What an optimal P, Q and G certificate looks like

Example 1: fulminic acid, in cc-pVDZ

Fulminic acid (CHNO, SMILES C#[N+][O-]). Its nuclei are fixed at these points, in Å:
C 0 0 1.167
N 0 0 0.014
O 0 0 −1.164
H 0 0 2.209
We keep 16 electrons in 44 localized RHF/cc-pVDZ orbitals, and freeze 6 core electrons. Filled in Hartree–Fock: 1 = σ(C–N), 2 = πx(C–N), 3 = πy(C–N), 4 = σ(C–H), 5 = σ(N–O), 6 = s(O), 7 = px(O), 8 = py(O). Empty: 9 = σ*(C–N), 10 = πx*(C–N–O), 11 = πy*(C–N–O), 12 = σ*(C–H), 13 = σ*(N–O). Outer (empty, and beyond the valence shells): 14–22 = s, px, py, pz, dxy, dyz, dz², dxz, dx²−y² on C; 23–31 = s, px, py, pz, dxy, dyz, dz², dxz, dx²−y² on N; 32–40 = s, px, py, pz, dxy, dyz, dz², dxz, dx²−y² on O; 41–44 = s, px, py, pz on H.

H is the Hamiltonian in these orbitals, defined by its integrals rounded to doubles, and E₀ is its lowest singlet energy, in this finite basis and not the continuum. Energies are in millihartree, measured from the Hartree–Fock energy, rounded to −167.64436 hartree. Hartree–Fock means the solution that our iterations reach, which need not be the lowest. Bounds are proved, rounding errors included, and other numbers are only computed. The bounds are rounded outwards, and the windows between them come from the printed numbers. A solve can stop short of its optimum, usually by under 0.1 millihartree, so two solves of the same program can differ slightly.

A lower bound L comes from a semidefinite program that writes H − L as a sum of squares, plus terms that vanish at this electron number and spin. The P, Q and G conditions supply the squares O†O in which O is a sum of terms a_p a_q (P), of terms a†_p a†_q (Q), or of terms a†_p a_q and a constant (G).

An upper bound comes from a trial state, for which we try two or more choices of orbitals and starting point, suggested by a rough solve of a larger program that also has squares of cubic operators, and keep the most promising. Apart from the bound, we compute the state's second-order perturbation correction, from a random sample of its terms if there are too many to sum.

A selected-CI trial state of about 1 million determinants in localized orbitals gives E₀ ≤ −494.9, and second-order perturbation theory would lower its energy by 12.8. P, Q and G give E₀ ≥ −659.9, so the window between the bounds is 165.0 wide.

Each condition splits into blocks by the spin of O. Singlet P has the terms b(p,q) = (a_p↑ a_q↓ + a_q↑ a_p↓)/√2 and b(p,p) = a_p↑ a_p↓, and singlet Q has their adjoints. Singlet G has e(p,q) = (a†_p↑ a_q↑ + a†_p↓ a_q↓)/√2. For a triplet block we show one spin component, which carries the weight of all three. Every term of G has its Hartree–Fock mean subtracted. A block's weight is the sum of its squared coefficients, its rank counts its orthogonal squares that weigh over 1 millihartree, and its slack is the mean of its squares in the trial state. The slacks add up to the window, apart from rounding. A spin multiplet of squares counts once in the rank, and in full in the weight.
block | rank | weight | slack
singlet P | 646 | 70000 | 26.11
triplet P | 523 | 140000 | 19.37
singlet Q | 22 | 2100 | 7.31
triplet Q | 2 | 300 | 1.31
singlet G | 282 | 89000 | 82.52
triplet G | 161 | 42000 | 28.29

Let Z be a block's Gram matrix, so that its squares sum to Σ Z_AB A†B over its terms A and B. A term's weight is Z_AA. Completing the square on A splits off Z_AA O†O, with O = Σ_B (Z_AB/Z_AA) B. The bound is tight only if O nearly annihilates the ground state. If Hartree–Fock dominates that state, O is built mostly of terms that annihilate Hartree–Fock, and uses the other terms X to cancel what correlation leaves. If X is nearly orthogonal to the rest of those, its best coefficient is about −Σ_B c_B ⟨X†B⟩/⟨X†X⟩, where the c_B are the coefficients of the terms that annihilate Hartree–Fock. Below, means are in the trial state, in thousandths.

Singlet P. Here are some of its heaviest terms.
term | orbitals | weight
b(44,44) | outer pz(H) | 640
b(43,43) | outer py(H) | 540
b(38,38) | outer dz²(O) | 510
b(39,39) | outer dxz(O) | 500
b(44,43) | outer pz(H) and outer py(H) | 450
b(36,36) | outer dxy(O) | 450
b(43,42) | outer py(H) and outer px(H) | 430
b(29,29) | outer dz²(N) | 410

Complete the square on b(44,44). The largest term of O that doesn't annihilate Hartree–Fock is X = b(4,4), for σ(C–H), with ⟨X†X⟩ = 977. The largest that do are these.
term B | orbitals | coefficient | ⟨B†B⟩ | ⟨X†B⟩
b(44,44) | outer pz(H) | 1.00 | 0.12 | −11
b(44,12) | outer pz(H) and σ*(C–H) | −0.26 | 0.012 | 0
b(41,12) | outer s(H) and σ*(C–H) | 0.22 | 0.15 | −12
b(12,12) | σ*(C–H) | 0.21 | 4.9 | −68
b(41,41) | outer s(H) | 0.17 | 0.20 | −14
b(42,42) | outer px(H) | 0.14 | 0.31 | −17
These suggest −(−1.00·11 − 0.22·12 − 0.21·68 − 0.17·14 − 0.14·17)/977 = 0.033 for the coefficient of X, and the certificate has 0.048.
With only the terms that annihilate Hartree–Fock, ⟨O†O⟩ would be 1.5. With all its terms it is 0.11.

Complete the square on b(39,39). The largest term of O that doesn't annihilate Hartree–Fock is X = b(6,6), for s(O), with ⟨X†X⟩ = 982. The largest that do are these.
term B | orbitals | coefficient | ⟨B†B⟩ | ⟨X†B⟩
b(39,39) | outer dxz(O) | 1.00 | 0.40 | −12
b(38,38) | outer dz²(O) | 0.71 | 0.29 | −12
b(40,38) | outer dx²−y²(O) and outer dz²(O) | −0.48 | 0.16 | 0
b(40,40) | outer dx²−y²(O) | 0.35 | 0.53 | −9
b(36,36) | outer dxy(O) | 0.35 | 0.53 | −9
b(37,37) | outer dyz(O) | 0.34 | 0.40 | −12
These suggest −(−1.00·12 − 0.71·12 − 0.35·9 − 0.35·9 − 0.34·12)/982 = 0.031 for the coefficient of X, and the certificate has 0.089.
With only the terms that annihilate Hartree–Fock, ⟨O†O⟩ would be 5.0. With all its terms it is 3.7.

Triplet P. Here are some of its heaviest terms.
term | orbitals | weight
a44↑ a4↑ | outer pz(H) and σ(C–H) | 2800
a43↑ a4↑ | outer py(H) and σ(C–H) | 1600
a36↑ a8↑ | outer dxy(O) and py(O) | 1500
a39↑ a7↑ | outer dxz(O) and px(O) | 1400
a40↑ a36↑ | outer dx²−y²(O) and outer dxy(O) | 1400
a20↑ a1↑ | outer dz²(C) and σ(C–N) | 1300
a38↑ a6↑ | outer dz²(O) and s(O) | 1200
a29↑ a5↑ | outer dz²(N) and σ(N–O) | 1100

Complete the square on a44↑ a4↑. Its largest terms are these.
term B | orbitals | coefficient | ⟨B†B⟩
a44↑ a4↑ | outer pz(H) and σ(C–H) | 1.00 | 0.024
a20↑ a4↑ | outer dz²(C) and σ(C–H) | 0.15 | 0.41
a12↑ a4↑ | σ*(C–H) and σ(C–H) | 0.12 | 1.6
a44↑ a41↑ | outer pz(H) and outer s(H) | −0.11 | under 0.001
a41↑ a4↑ | outer s(H) and σ(C–H) | 0.10 | 0.034
With only the terms that annihilate Hartree–Fock, ⟨O†O⟩ would be 0.01. With all its terms it is 0.01.

Complete the square on a43↑ a4↑. Its largest terms are these.
term B | orbitals | coefficient | ⟨B†B⟩
a43↑ a4↑ | outer py(H) and σ(C–H) | 1.00 | 0.12
a43↑ a12↑ | outer py(H) and σ*(C–H) | −0.19 | 0.040
a44↑ a3↑ | outer pz(H) and πy(C–N) | −0.15 | 0.32
a12↑ a3↑ | σ*(C–H) and πy(C–N) | −0.10 | 7.6
a44↑ a8↑ | outer pz(H) and py(O) | 0.09 | 0.34
With only the terms that annihilate Hartree–Fock, ⟨O†O⟩ would be 0.03. With all its terms it is 0.03.

Singlet Q. Here are some of its heaviest terms.
term | orbitals | weight
b(5,5)† | σ(N–O) | 280
b(1,1)† | σ(C–N) | 210
b(6,6)† | s(O) | 190
b(4,4)† | σ(C–H) | 170
b(2,1)† | πx(C–N) and σ(C–N) | 110
b(7,7)† | px(O) | 100
b(7,6)† | px(O) and s(O) | 100
b(7,5)† | px(O) and σ(N–O) | 83

Complete the square on b(5,5)†. The largest term of O that doesn't annihilate Hartree–Fock is X = b(13,13)†, for σ*(N–O), with ⟨X†X⟩ = 973. The largest that do are these.
term B | orbitals | coefficient | ⟨B†B⟩ | ⟨X†B⟩
b(5,5)† | σ(N–O) | 1.00 | 4.7 | −54
b(7,7)† | px(O) | 0.16 | 9.2 | −18
b(8,8)† | py(O) | 0.16 | 9.2 | −18
b(6,6)† | s(O) | 0.11 | 3.8 | −20
b(7,2)† | px(O) and πx(C–N) | 0.09 | 4.3 | −5
These suggest −(−1.00·54 − 0.16·18 − 0.16·18 − 0.11·20 − 0.09·5)/973 = 0.064 for the coefficient of X, and the certificate has 0.087.
With only the terms that annihilate Hartree–Fock, ⟨O†O⟩ would be 8.2. With all its terms it is 3.2.

Triplet Q. Here are some of its heaviest terms.
term | orbitals | weight
a†13↑ a†5↑ | σ*(N–O) and σ(N–O) | 93
a†8↑ a†7↑ | py(O) and px(O) | 81
a†10↑ a†2↑ | πx*(C–N–O) and πx(C–N) | 32
a†11↑ a†8↑ | πy*(C–N–O) and py(O) | 16

Complete the square on a†13↑ a†5↑. The largest term of O that doesn't annihilate Hartree–Fock is X = a†33↑ a†10↑, for outer px(O) and πx*(C–N–O), with ⟨X†X⟩ = 950. The largest that do are these.
term B | orbitals | coefficient | ⟨B†B⟩ | ⟨X†B⟩
a†13↑ a†5↑ | σ*(N–O) and σ(N–O) | 1.00 | 5.7 | 0
a†10↑ a†2↑ | πx*(C–N–O) and πx(C–N) | −0.59 | 11.2 | 3
a†11↑ a†3↑ | πy*(C–N–O) and πy(C–N) | −0.59 | 11.2 | 0
a†11↑ a†8↑ | πy*(C–N–O) and py(O) | −0.42 | 11.3 | 0
a†10↑ a†7↑ | πx*(C–N–O) and px(O) | −0.42 | 11.3 | −9
a†9↑ a†1↑ | σ*(C–N) and σ(C–N) | −0.24 | 6.5 | 0
These suggest −(−0.59·3 + 0.42·9)/950 = −0.002 for the coefficient of X, and the certificate has −0.006.
With only the terms that annihilate Hartree–Fock, ⟨O†O⟩ would be 12.5. With all its terms it is 12.5.

Singlet G. Here are some of its heaviest terms.
term | orbitals | weight
e(4,44) | outer pz(H) → σ(C–H) | 1500
e(6,32) | outer s(O) → s(O) | 920
e(5,29) | outer dz²(N) → σ(N–O) | 850
e(4,43) | outer py(H) → σ(C–H) | 850
e(5,13) | σ*(N–O) → σ(N–O) | 840
e(8,36) | outer dxy(O) → py(O) | 820
e(7,39) | outer dxz(O) → px(O) | 790
e(1,9) | σ*(C–N) → σ(C–N) | 790

Complete the square on e(4,44). The largest term of O that doesn't annihilate Hartree–Fock is X = e(12,4), for σ(C–H) → σ*(C–H), with ⟨X†X⟩ = 983. The largest that do are these.
term B | orbitals | coefficient | ⟨B†B⟩ | ⟨X†B⟩
e(4,44) | outer pz(H) → σ(C–H) | 1.00 | 0.39 | 0
e(4,12) | σ*(C–H) → σ(C–H) | 0.16 | 8.3 | −68
e(4,41) | outer s(H) → σ(C–H) | 0.15 | 1.0 | −8
e(41,44) | outer pz(H) → outer s(H) | −0.14 | 0.40 | 0
e(4,20) | outer dz²(C) → σ(C–H) | 0.11 | 0.58 | −3
e(2,42) | outer px(H) → πx(C–N) | −0.10 | 0.23 | 10
e(3,43) | outer py(H) → πy(C–N) | −0.10 | 0.23 | 10
These suggest −(−0.16·68 − 0.15·8 − 0.11·3 − 0.10·10 − 0.10·10)/983 = 0.015 for the coefficient of X, and the certificate has 0.021.
With only the terms that annihilate Hartree–Fock, ⟨O†O⟩ would be 1.1. With all its terms it is 0.13.

Complete the square on e(1,9). The largest term of O that doesn't annihilate Hartree–Fock is X = e(10,2), for πx(C–N) → πx*(C–N–O), with ⟨X†X⟩ = 953. The largest that do are these.
term B | orbitals | coefficient | ⟨B†B⟩ | ⟨X†B⟩
e(1,9) | σ*(C–N) → σ(C–N) | 1.00 | 9.4 | −54
e(1,20) | outer dz²(C) → σ(C–N) | 0.55 | 0.36 | 0
e(1,29) | outer dz²(N) → σ(C–N) | −0.36 | 0.76 | −1
e(3,11) | πy*(C–N–O) → πy(C–N) | 0.34 | 32.2 | −107
e(2,10) | πx*(C–N–O) → πx(C–N) | 0.34 | 32.2 | −100
e(9,20) | outer dz²(C) → σ*(C–N) | −0.28 | 0.92 | 0
These suggest −(−1.00·54 + 0.36·1 − 0.34·107 − 0.34·100)/953 = 0.130 for the coefficient of X, and the certificate has 0.164.
With only the terms that annihilate Hartree–Fock, ⟨O†O⟩ would be 65.7. With all its terms it is 3.5.

Triplet G. Here are some of its heaviest terms.
term | orbitals | weight
a†4↓ a44↑ | outer pz(H) → σ(C–H) | 1300
a†4↓ a42↑ | outer px(H) → σ(C–H) | 860
a†6↓ a38↑ | outer dz²(O) → s(O) | 620
a†8↓ a40↑ | outer dx²−y²(O) → py(O) | 550
a†5↓ a29↑ | outer dz²(N) → σ(N–O) | 510
a†7↓ a39↑ | outer dxz(O) → px(O) | 500
a†1↓ a29↑ | outer dz²(N) → σ(C–N) | 490
a†6↓ a39↑ | outer dxz(O) → s(O) | 430

Complete the square on a†4↓ a44↑. The largest term of O that doesn't annihilate Hartree–Fock is X = a†44↓ a4↑, for σ(C–H) → outer pz(H), with ⟨X†X⟩ = 983. The largest that do are these.
term B | orbitals | coefficient | ⟨B†B⟩ | ⟨X†B⟩
a†4↓ a44↑ | outer pz(H) → σ(C–H) | 1.00 | 0.26 | 11
a†4↓ a20↑ | outer dz²(C) → σ(C–H) | 0.15 | 0.27 | −5
a†2↓ a42↑ | outer px(H) → πx(C–N) | −0.09 | 0.037 | 0
a†3↓ a43↑ | outer py(H) → πy(C–N) | −0.09 | 0.037 | 0
a†4↓ a12↑ | σ*(C–H) → σ(C–H) | 0.07 | 5.8 | 0
a†1↓ a44↑ | outer pz(H) → σ(C–N) | −0.07 | 0.0074 | 0
a†12↓ a20↑ | outer dz²(C) → σ*(C–H) | −0.06 | 0.80 | 0
a†4↓ a23↑ | outer s(N) → σ(C–H) | 0.06 | 0.028 | 0
These suggest −(1.00·11 − 0.15·5)/983 = −0.010 for the coefficient of X, and the certificate has −0.013.
With only the terms that annihilate Hartree–Fock, ⟨O†O⟩ would be 0.29. With all its terms it is 0.04.

Complete the square on a†4↓ a42↑. The largest term of O that doesn't annihilate Hartree–Fock is X = a†42↓ a4↑, for σ(C–H) → outer px(H), with ⟨X†X⟩ = 983. The largest that do are these.
term B | orbitals | coefficient | ⟨B†B⟩ | ⟨X†B⟩
a†4↓ a42↑ | outer px(H) → σ(C–H) | 1.00 | 0.57 | 17
a†2↓ a17↑ | outer pz(C) → πx(C–N) | 0.08 | 0.10 | 0
a†4↓ a15↑ | outer px(C) → σ(C–H) | −0.07 | 0.49 | 1
a†4↓ a24↑ | outer px(N) → σ(C–H) | 0.07 | 0.061 | −1
a†12↓ a21↑ | outer dxz(C) → σ*(C–H) | 0.07 | 1.7 | 0
a†2↓ a20↑ | outer dz²(C) → πx(C–N) | 0.05 | 0.12 | 1
These suggest −(1.00·17 − 0.07·1 − 0.07·1 + 0.05·1)/983 = −0.017 for the coefficient of X, and the certificate has −0.021.
With only the terms that annihilate Hartree–Fock, ⟨O†O⟩ would be 0.54. With all its terms it is 0.08.

Example 2: formaldonitrone, in 6-31G*

The definitions and methods carry over from above, with every symbol now referring to this example.

Formaldonitrone (CH₃NO, SMILES C=[NH+][O-]). Its nuclei are fixed at these points, in Å:
C 0.186 −1.111 0
N −0.343 0.062 0
O 0.232 1.166 0
H4 1.257 −1.205 0
H5 −0.441 −1.982 0
H6 −1.382 0.097 0
We keep 18 electrons in 45 localized RHF/6-31G* orbitals, and freeze 6 core electrons. Filled in Hartree–Fock: 1 = σ(C–N), 2 = πz(C–N), 3 = σ(C–H4), 4 = σ(C–H5), 5 = σ(N–O), 6 = σ(N–H6), 7 = s(O), 8 = p(O), 9 = pz(O). Empty: 10 = σ*(C–N), 11 = πz*(C–N–O), 12 = σ*(C–H4), 13 = σ*(C–H5), 14 = σ*(N–O), 15 = σ*(N–H6). Outer (empty, and beyond the valence shells): 16–24 = s, px, py, pz, dxy, dyz, dz², dxz, dx²−y² on C; 25–33 = s, px, py, pz, dxy, dyz, dz², dxz, dx²−y² on N; 34–42 = s, px, py, pz, dxy, dyz, dz², dxz, dx²−y² on O; 43 = s on H4; 44 = s on H5; 45 = s on H6.

Energies are in millihartree, measured from the Hartree–Fock energy, rounded to −168.80653 hartree.

A selected-CI trial state of about 2 million determinants in localized orbitals gives E₀ ≤ −496.3, and second-order perturbation theory would lower its energy by 14.9. P, Q and G give E₀ ≥ −680.5, so the window between the bounds is 184.2 wide.

block | rank | weight | slack
singlet P | 658 | 56000 | 27.18
triplet P | 529 | 110000 | 21.77
singlet Q | 26 | 2400 | 8.72
triplet Q | 2 | 240 | 0.94
singlet G | 321 | 82000 | 94.53
triplet G | 191 | 40000 | 30.90

Singlet P. Here are some of its heaviest terms.
term | orbitals | weight
b(20,20) | outer dxy(C) | 370
b(24,24) | outer dx²−y²(C) | 360
b(42,42) | outer dx²−y²(O) | 360
b(38,38) | outer dxy(O) | 350
b(23,23) | outer dxz(C) | 330
b(33,33) | outer dx²−y²(N) | 330
b(39,39) | outer dyz(O) | 320
b(32,32) | outer dxz(N) | 320

Complete the square on b(20,20). The largest term of O that doesn't annihilate Hartree–Fock is X = b(4,4), for σ(C–H5), with ⟨X†X⟩ = 980. The largest that do are these.
term B | orbitals | coefficient | ⟨B†B⟩ | ⟨X†B⟩
b(20,20) | outer dxy(C) | 1.00 | 0.26 | −10
b(24,24) | outer dx²−y²(C) | 0.69 | 0.27 | −10
b(23,23) | outer dxz(C) | 0.30 | 0.34 | −6
b(21,21) | outer dyz(C) | 0.28 | 0.25 | −9
b(13,13) | σ*(C–H5) | 0.19 | 6.1 | −75
b(10,10) | σ*(C–N) | 0.17 | 3.3 | −10
b(22,22) | outer dz²(C) | 0.15 | 0.19 | −6
These suggest −(−1.00·10 − 0.69·10 − 0.30·6 − 0.28·9 − 0.19·75 − 0.17·10 − 0.15·6)/980 = 0.039 for the coefficient of X, and the certificate has 0.072.
With only the terms that annihilate Hartree–Fock, ⟨O†O⟩ would be 5.1. With all its terms it is 2.2.

Complete the square on b(38,38). The largest term of O that doesn't annihilate Hartree–Fock is X = b(7,7), for s(O), with ⟨X†X⟩ = 982. The largest that do are these.
term B | orbitals | coefficient | ⟨B†B⟩ | ⟨X†B⟩
b(38,38) | outer dxy(O) | 1.00 | 0.50 | −12
b(42,42) | outer dx²−y²(O) | 0.90 | 0.52 | −12
b(41,41) | outer dxz(O) | 0.34 | 0.64 | −10
b(39,39) | outer dyz(O) | 0.33 | 0.48 | −11
b(40,40) | outer dz²(O) | 0.16 | 0.55 | −10
These suggest −(−1.00·12 − 0.90·12 − 0.34·10 − 0.33·11 − 0.16·10)/982 = 0.032 for the coefficient of X, and the certificate has 0.100.
With only the terms that annihilate Hartree–Fock, ⟨O†O⟩ would be 6.0. With all its terms it is 4.7.

Triplet P. Here are some of its heaviest terms.
term | orbitals | weight
a42↑ a8↑ | outer dx²−y²(O) and p(O) | 1200
a38↑ a8↑ | outer dxy(O) and p(O) | 1200
a40↑ a9↑ | outer dz²(O) and pz(O) | 1100
a41↑ a8↑ | outer dxz(O) and p(O) | 1100
a39↑ a9↑ | outer dyz(O) and pz(O) | 1000
a41↑ a9↑ | outer dxz(O) and pz(O) | 990
a43↑ a3↑ | outer s(H4) and σ(C–H4) | 980
a44↑ a4↑ | outer s(H5) and σ(C–H5) | 980

Complete the square on a42↑ a8↑. Its largest terms are these.
term B | orbitals | coefficient | ⟨B†B⟩
a42↑ a8↑ | outer dx²−y²(O) and p(O) | 1.00 | 0.73
a38↑ a7↑ | outer dxy(O) and s(O) | −0.39 | 1.4
a38↑ a5↑ | outer dxy(O) and σ(N–O) | 0.33 | 1.4
a40↑ a8↑ | outer dz²(O) and p(O) | −0.17 | 1.5
a40↑ a5↑ | outer dz²(O) and σ(N–O) | 0.16 | 1.8
a33↑ a7↑ | outer dx²−y²(N) and s(O) | −0.11 | 1.7
With only the terms that annihilate Hartree–Fock, ⟨O†O⟩ would be 0.40. With all its terms it is 0.40.

Complete the square on a39↑ a9↑. Its largest terms are these.
term B | orbitals | coefficient | ⟨B†B⟩
a39↑ a9↑ | outer dyz(O) and pz(O) | 1.00 | 0.91
a40↑ a8↑ | outer dz²(O) and p(O) | −0.39 | 1.5
a40↑ a5↑ | outer dz²(O) and σ(N–O) | −0.38 | 1.8
a40↑ a7↑ | outer dz²(O) and s(O) | 0.37 | 1.7
a39↑ a11↑ | outer dyz(O) and πz*(C–N–O) | 0.15 | 0.15
a34↑ a7↑ | outer s(O) and s(O) | −0.15 | 0.73
a42↑ a7↑ | outer dx²−y²(O) and s(O) | 0.15 | 1.5
a38↑ a7↑ | outer dxy(O) and s(O) | −0.12 | 1.4
With only the terms that annihilate Hartree–Fock, ⟨O†O⟩ would be 0.44. With all its terms it is 0.44.

Singlet Q. Here are some of its heaviest terms.
term | orbitals | weight
b(5,5)† | σ(N–O) | 250
b(1,1)† | σ(C–N) | 230
b(6,6)† | σ(N–H6) | 220
b(3,3)† | σ(C–H4) | 200
b(4,4)† | σ(C–H5) | 200
b(7,7)† | s(O) | 190
b(8,7)† | p(O) and s(O) | 130
b(8,8)† | p(O) | 120

Complete the square on b(5,5)†. The largest term of O that doesn't annihilate Hartree–Fock is X = b(14,14)†, for σ*(N–O), with ⟨X†X⟩ = 970. The largest that do are these.
term B | orbitals | coefficient | ⟨B†B⟩ | ⟨X†B⟩
b(5,5)† | σ(N–O) | 1.00 | 5.8 | −62
b(8,8)† | p(O) | 0.18 | 5.1 | −20
b(9,9)† | pz(O) | 0.15 | 18.1 | −16
b(7,7)† | s(O) | 0.13 | 3.7 | −22
b(7,5)† | s(O) and σ(N–O) | 0.10 | 1.7 | 17
b(9,2)† | pz(O) and πz(C–N) | 0.10 | 12.1 | −6
b(2,2)† | πz(C–N) | 0.07 | 22.8 | −7
These suggest −(−1.00·62 − 0.18·20 − 0.15·16 − 0.13·22 + 0.10·17 − 0.10·6 − 0.07·7)/970 = 0.072 for the coefficient of X, and the certificate has 0.099.
With only the terms that annihilate Hartree–Fock, ⟨O†O⟩ would be 9.2. With all its terms it is 3.8.

Triplet Q. Here are some of its heaviest terms.
term | orbitals | weight
a†9↑ a†8↑ | pz(O) and p(O) | 79
a†14↑ a†5↑ | σ*(N–O) and σ(N–O) | 75
a†11↑ a†2↑ | πz*(C–N–O) and πz(C–N) | 28
a†15↑ a†6↑ | σ*(N–H6) and σ(N–H6) | 16
a†10↑ a†1↑ | σ*(C–N) and σ(C–N) | 12
a†11↑ a†9↑ | πz*(C–N–O) and pz(O) | 12

Complete the square on a†9↑ a†8↑. The largest term of O that doesn't annihilate Hartree–Fock is X = a†15↑ a†11↑, for σ*(N–H6) and πz*(C–N–O), with ⟨X†X⟩ = 923. The largest that do are these.
term B | orbitals | coefficient | ⟨B†B⟩ | ⟨X†B⟩
a†9↑ a†8↑ | pz(O) and p(O) | 1.00 | 2.2 | 12
a†8↑ a†2↑ | p(O) and πz(C–N) | 0.21 | 0.65 | −1
a†6↑ a†2↑ | σ(N–H6) and πz(C–N) | 0.07 | 1.4 | 9
a†2↑ a†1↑ | πz(C–N) and σ(C–N) | 0.07 | 1.8 | 0
a†9↑ a†1↑ | pz(O) and σ(C–N) | −0.05 | 0.77 | 0
a†11↑ a†1↑ | πz*(C–N–O) and σ(C–N) | −0.04 | 12.3 | 0
a†9↑ a†6↑ | pz(O) and σ(N–H6) | 0.04 | 0.83 | −3
a†11↑ a†5↑ | πz*(C–N–O) and σ(N–O) | 0.04 | 15.1 | −1
These suggest −(1.00·12 − 0.21·1 + 0.07·9 − 0.04·3 − 0.04·1)/923 = −0.013 for the coefficient of X, and the certificate has −0.020.
With only the terms that annihilate Hartree–Fock, ⟨O†O⟩ would be 2.6. With all its terms it is 1.2.

Singlet G. Here are some of its heaviest terms.
term | orbitals | weight
e(5,14) | σ*(N–O) → σ(N–O) | 780
e(7,34) | outer s(O) → s(O) | 740
e(1,10) | σ*(C–N) → σ(C–N) | 710
e(8,42) | outer dx²−y²(O) → p(O) | 680
e(8,38) | outer dxy(O) → p(O) | 660
e(9,40) | outer dz²(O) → pz(O) | 650
e(8,41) | outer dxz(O) → p(O) | 630
e(8,35) | outer px(O) → p(O) | 590

Complete the square on e(5,14). The largest term of O that doesn't annihilate Hartree–Fock is X = e(14,5), for σ(N–O) → σ*(N–O), with ⟨X†X⟩ = 982. The largest that do are these.
term B | orbitals | coefficient | ⟨B†B⟩ | ⟨X†B⟩
e(5,14) | σ*(N–O) → σ(N–O) | 1.00 | 18.1 | −62
e(7,7) | s(O) | −0.36 | 14.6 | 0
e(8,8) | p(O) | −0.31 | 20.6 | 1
e(37,37) | outer pz(O) | −0.26 | 6.8 | 0
e(35,35) | outer px(O) | −0.26 | 7.5 | 0
e(7,34) | outer s(O) → s(O) | 0.26 | 4.6 | −22
These suggest −(−1.00·62 − 0.31·1 − 0.26·22)/982 = 0.069 for the coefficient of X, and the certificate has 0.163.
With only the terms that annihilate Hartree–Fock, ⟨O†O⟩ would be 67.6. With all its terms it is 6.0.

Complete the square on e(7,34). The largest term of O that doesn't annihilate Hartree–Fock is X = e(37,9), for pz(O) → outer pz(O), with ⟨X†X⟩ = 959. The largest that do are these.
term B | orbitals | coefficient | ⟨B†B⟩ | ⟨X†B⟩
e(7,34) | outer s(O) → s(O) | 1.00 | 4.6 | −30
e(8,35) | outer px(O) → p(O) | 0.55 | 7.8 | −40
e(9,37) | outer pz(O) → pz(O) | 0.52 | 7.5 | −32
e(7,36) | outer py(O) → s(O) | 0.29 | 1.8 | −19
e(8,36) | outer py(O) → p(O) | −0.28 | 2.3 | 21
These suggest −(−1.00·30 − 0.55·40 − 0.52·32 − 0.29·19 − 0.28·21)/959 = 0.083 for the coefficient of X, and the certificate has 0.120.
With only the terms that annihilate Hartree–Fock, ⟨O†O⟩ would be 56.9. With all its terms it is 3.0.

Triplet G. Here are some of its heaviest terms.
term | orbitals | weight
a†6↓ a45↑ | outer s(H6) → σ(N–H6) | 660
a†3↓ a43↑ | outer s(H4) → σ(C–H4) | 640
a†8↓ a42↑ | outer dx²−y²(O) → p(O) | 460
a†8↓ a38↑ | outer dxy(O) → p(O) | 450
a†8↓ a41↑ | outer dxz(O) → p(O) | 420
a†9↓ a39↑ | outer dyz(O) → pz(O) | 370
a†9↓ a41↑ | outer dxz(O) → pz(O) | 370
a†1↓ a33↑ | outer dx²−y²(N) → σ(C–N) | 340

Complete the square on a†6↓ a45↑. The largest term of O that doesn't annihilate Hartree–Fock is X = a†15↓ a6↑, for σ(N–H6) → σ*(N–H6), with ⟨X†X⟩ = 978. The largest that do are these.
term B | orbitals | coefficient | ⟨B†B⟩ | ⟨X†B⟩
a†6↓ a45↑ | outer s(H6) → σ(N–H6) | 1.00 | 0.58 | 11
a†6↓ a26↑ | outer px(N) → σ(N–H6) | −0.40 | 0.22 | 9
a†6↓ a15↑ | σ*(N–H6) → σ(N–H6) | 0.39 | 7.5 | 78
a†6↓ a31↑ | outer dz²(N) → σ(N–H6) | −0.15 | 0.30 | −2
a†6↓ a17↑ | outer px(C) → σ(N–H6) | 0.15 | 0.036 | 0
a†6↓ a33↑ | outer dx²−y²(N) → σ(N–H6) | 0.14 | 0.32 | 5
a†6↓ a35↑ | outer px(O) → σ(N–H6) | 0.14 | 0.11 | 2
These suggest −(1.00·11 − 0.40·9 + 0.39·78 + 0.15·2 + 0.14·5 + 0.14·2)/978 = −0.040 for the coefficient of X, and the certificate has −0.049.
With only the terms that annihilate Hartree–Fock, ⟨O†O⟩ would be 2.5. With all its terms it is 0.33.

Complete the square on a†8↓ a38↑. The largest term of O that doesn't annihilate Hartree–Fock is X = a†38↓ a8↑, for p(O) → outer dxy(O), with ⟨X†X⟩ = 983. The largest that do are these.
term B | orbitals | coefficient | ⟨B†B⟩ | ⟨X†B⟩
a†8↓ a38↑ | outer dxy(O) → p(O) | 1.00 | 0.54 | 17
a†9↓ a39↑ | outer dyz(O) → pz(O) | 0.59 | 0.49 | 2
a†5↓ a42↑ | outer dx²−y²(O) → σ(N–O) | 0.53 | 0.20 | −5
a†7↓ a42↑ | outer dx²−y²(O) → s(O) | −0.46 | 0.45 | 4
a†9↓ a41↑ | outer dxz(O) → pz(O) | −0.36 | 0.52 | −1
These suggest −(1.00·17 + 0.59·2 − 0.53·5 − 0.46·4 + 0.36·1)/983 = −0.014 for the coefficient of X, and the certificate has −0.028.
With only the terms that annihilate Hartree–Fock, ⟨O†O⟩ would be 1.6. With all its terms it is 1.2.